He in a plasma of screening length 5/2

In atomic units and in the continuum, two electrons around a fixed nucleus have H = Σ (pᵢ²/2 − 2y(rᵢ)) + Σ y(rᵢⱼ), with y = e^(−0.4r)/r and one pair. Bound the lowest energy E.

Final and intermediate bounds are rounded outwards (lower ones down, upper ones up). Gaps come from the printed bounds.

1. Hulthén's potential. The s levels of Hulthén's −2δ/(e^(δr) − 1) are −(2/k − kδ/2)₊²/2, for k = 1, 2, …. The same formula with k > ℓ bounds the others, as lowering the centrifugal 1/r² to δ²/(4 sinh²(δr/2)) keeps it solvable. With δ = 0.4 that potential lies below −2y, so without repulsion E ≥ −2·1.8²/2 = −3.24.
δ = 0.8 fits better: with x = 0.4r, y exceeds δ/(e^(δr) − 1) by 0.4e^(−x)(1/x − 1/sinh x) ≤ 0.4x·e^(−x)/6 < 0.4/16. That costs at most 0.05 a particle, and E ≥ −2·(1.6²/2 + 0.05) = −2.66.

2. Bazley's projection. That potential's ground state is (e^(−1.6r) − e^(−2.4r))/r, at −1.28, and everything else lies at least 1.26 higher. In it
⟨e^(0.4r)⟩ = (1/2.8 − 2/3.6 + 1/4.4)/(1/3.2 − 2/4 + 1/4.8) ≤ 1.386,
⟨r·e^(0.4r)⟩ = (1/2.8² − 2/3.6² + 1/4.4²)/(1/3.2 − 2/4 + 1/4.8) ≤ 1.195.
As 1/y(r₁₂) ≤ (r₁ + r₂)e^(0.4(r₁ + r₂)), Cauchy–Schwarz makes y(r₁₂) at least 1/(2·1.386·1.195) ≥ 0.3018 times the projector on two such orbitals. With n particles in the orbital, the extra energy is at least 0.3018 (n = 2), 1.26 (n = 1) or 2·1.26 (n = 0). So E ≥ −2.66 + 0.3018 ≥ −2.359.

3. Trial states. In e^(−2r), ⟨y(r)⟩ = 4·2³/4.4² ≥ 1.65289. The distance u = r₁₂ has the density (4u² + 16u³ + 64u⁴/3)e^(−4u), so ⟨y(r₁₂)⟩ = 2³/(2·4.4²) + 2·2⁴/4.4³ + 4·2⁵/4.4⁴ ≤ 0.92378. Hence E ≤ 2·(2²/2 − 2·1.65289) + 0.92378 ≤ −1.687.
In e^(−1.64r), ⟨y(r)⟩ = 4·1.64³/3.68² ≥ 1.30285 and ⟨y(r₁₂)⟩ = 1.64³/(2·3.68²) + 2·1.64⁴/3.68³ + 4·1.64⁵/3.68⁴ ≤ 0.71193. Hence E ≤ 2·(1.64²/2 − 2·1.30285) + 0.71193 ≤ −1.809.

Result: −2.359 ≤ E ≤ −1.809. Relative to the trial state's total binding, 1.809, the gaps are 79.1% (δ = 0.4), 47.0% (δ = 0.8) and 30.4% (Bazley). With one particle fewer the energy is at least −(1.28 + 0.05) = −1.33, so the last one is bound by at least 0.479.

Second case. Two electrons around a fixed nucleus have H = Σ (pᵢ²/2 − 2y(rᵢ)) + Σ y(rᵢⱼ), with y = e^(−0.7r)/r and one pair.

1. Hulthén's potential. With δ = 0.7 that potential lies below −2y, so without repulsion E ≥ −2·1.65²/2 ≥ −2.723.
δ = 1.4 fits better: with x = 0.7r, y exceeds δ/(e^(δr) − 1) by 0.7e^(−x)(1/x − 1/sinh x) ≤ 0.7x·e^(−x)/6 < 0.7/16. That costs at most 0.0875 a particle, and E ≥ −2·(1.3²/2 + 0.0875) = −1.865.

2. Bazley's projection. That potential's ground state is (e^(−1.3r) − e^(−2.7r))/r, at −0.845, and everything else lies at least 0.845 higher. In it
⟨e^(0.7r)⟩ = (1/1.9 − 2/3.3 + 1/4.7)/(1/2.6 − 2/4 + 1/5.4) ≤ 1.906,
⟨r·e^(0.7r)⟩ = (1/1.9² − 2/3.3² + 1/4.7²)/(1/2.6 − 2/4 + 1/5.4) ≤ 1.986.
As 1/y(r₁₂) ≤ (r₁ + r₂)e^(0.7(r₁ + r₂)), Cauchy–Schwarz makes y(r₁₂) at least 1/(2·1.906·1.986) ≥ 0.1320 times the projector on two such orbitals. With n particles in the orbital, the extra energy is at least 0.1320 (n = 2), 0.845 (n = 1) or 2·0.845 (n = 0). So E ≥ −1.865 + 0.1320 = −1.733.

3. Trial states. In e^(−2r), ⟨y(r)⟩ = 4·2³/4.7² ≥ 1.44861. The distance u = r₁₂ has the density (4u² + 16u³ + 64u⁴/3)e^(−4u), so ⟨y(r₁₂)⟩ = 2³/(2·4.7²) + 2·2⁴/4.7³ + 4·2⁵/4.7⁴ ≤ 0.75161. Hence E ≤ 2·(2²/2 − 2·1.44861) + 0.75161 ≤ −1.042.
In e^(−1.56r), ⟨y(r)⟩ = 4·1.56³/3.82² ≥ 1.04065 and ⟨y(r₁₂)⟩ = 1.56³/(2·3.82²) + 2·1.56⁴/3.82³ + 4·1.56⁵/3.82⁴ ≤ 0.51613. Hence E ≤ 2·(1.56²/2 − 2·1.04065) + 0.51613 ≤ −1.212.

Result: −1.733 ≤ E ≤ −1.212. Relative to the trial state's total binding, 1.212, the gaps are 125% (δ = 0.7), 53.9% (δ = 1.4) and 43.0% (Bazley). With one particle fewer the energy is at least −(0.845 + 0.0875) ≥ −0.933, so the last one is bound by at least 0.279.

Third case. Two electrons around a fixed nucleus have H = Σ (pᵢ²/2 − 2y(rᵢ)) + Σ y(rᵢⱼ), with y = e^(−r)/r and one pair.

1. Hulthén's potential. With δ = 1 that potential lies below −2y, so without repulsion E ≥ −2·1.5²/2 = −2.25.
δ = 2 fits better: with x = r, y exceeds δ/(e^(δr) − 1) by e^(−x)(1/x − 1/sinh x) ≤ x·e^(−x)/6 < 1/16. That costs at most 0.125 a particle, and E ≥ −2·(1²/2 + 0.125) = −1.25.

2. Bazley's projection. That potential's ground state is (e^(−r) − e^(−3r))/r, at −0.5, and everything else lies at least 0.5 higher. In it
⟨e^(r)⟩ = (1 − 2/3 + 1/5)/(1/2 − 2/4 + 1/6) = 3.2,
⟨r·e^(r)⟩ = (1/1² − 2/3² + 1/5²)/(1/2 − 2/4 + 1/6) ≤ 4.907.
As 1/y(r₁₂) ≤ (r₁ + r₂)e^((r₁ + r₂)), Cauchy–Schwarz makes y(r₁₂) at least 1/(2·3.2·4.907) ≥ 0.03184 times the projector on two such orbitals. With n particles in the orbital, the extra energy is at least 0.03184 (n = 2), 0.5 (n = 1) or 2·0.5 (n = 0). So E ≥ −1.25 + 0.03184 ≥ −1.219.

3. Trial states. In e^(−2r), ⟨y(r)⟩ = 4·2³/5² = 1.28. The distance u = r₁₂ has the density (4u² + 16u³ + 64u⁴/3)e^(−4u), so ⟨y(r₁₂)⟩ = 2³/(2·5²) + 2·2⁴/5³ + 4·2⁵/5⁴ = 0.6208. Hence E ≤ 2·(2²/2 − 2·1.28) + 0.6208 ≤ −0.499.
In e^(−1.45r), ⟨y(r)⟩ = 4·1.45³/3.9² ≥ 0.801742 and ⟨y(r₁₂)⟩ = 1.45³/(2·3.9²) + 2·1.45⁴/3.9³ + 4·1.45⁵/3.9⁴ ≤ 0.36009. Hence E ≤ 2·(1.45²/2 − 2·0.801742) + 0.36009 ≤ −0.744.

Result: −1.219 ≤ E ≤ −0.744. Relative to the trial state's total binding, 0.744, the gaps are 202% (δ = 1), 68.0% (δ = 2) and 63.8% (Bazley). With one particle fewer the energy is at least −(0.5 + 0.125) = −0.625, so the last one is bound by at least 0.119.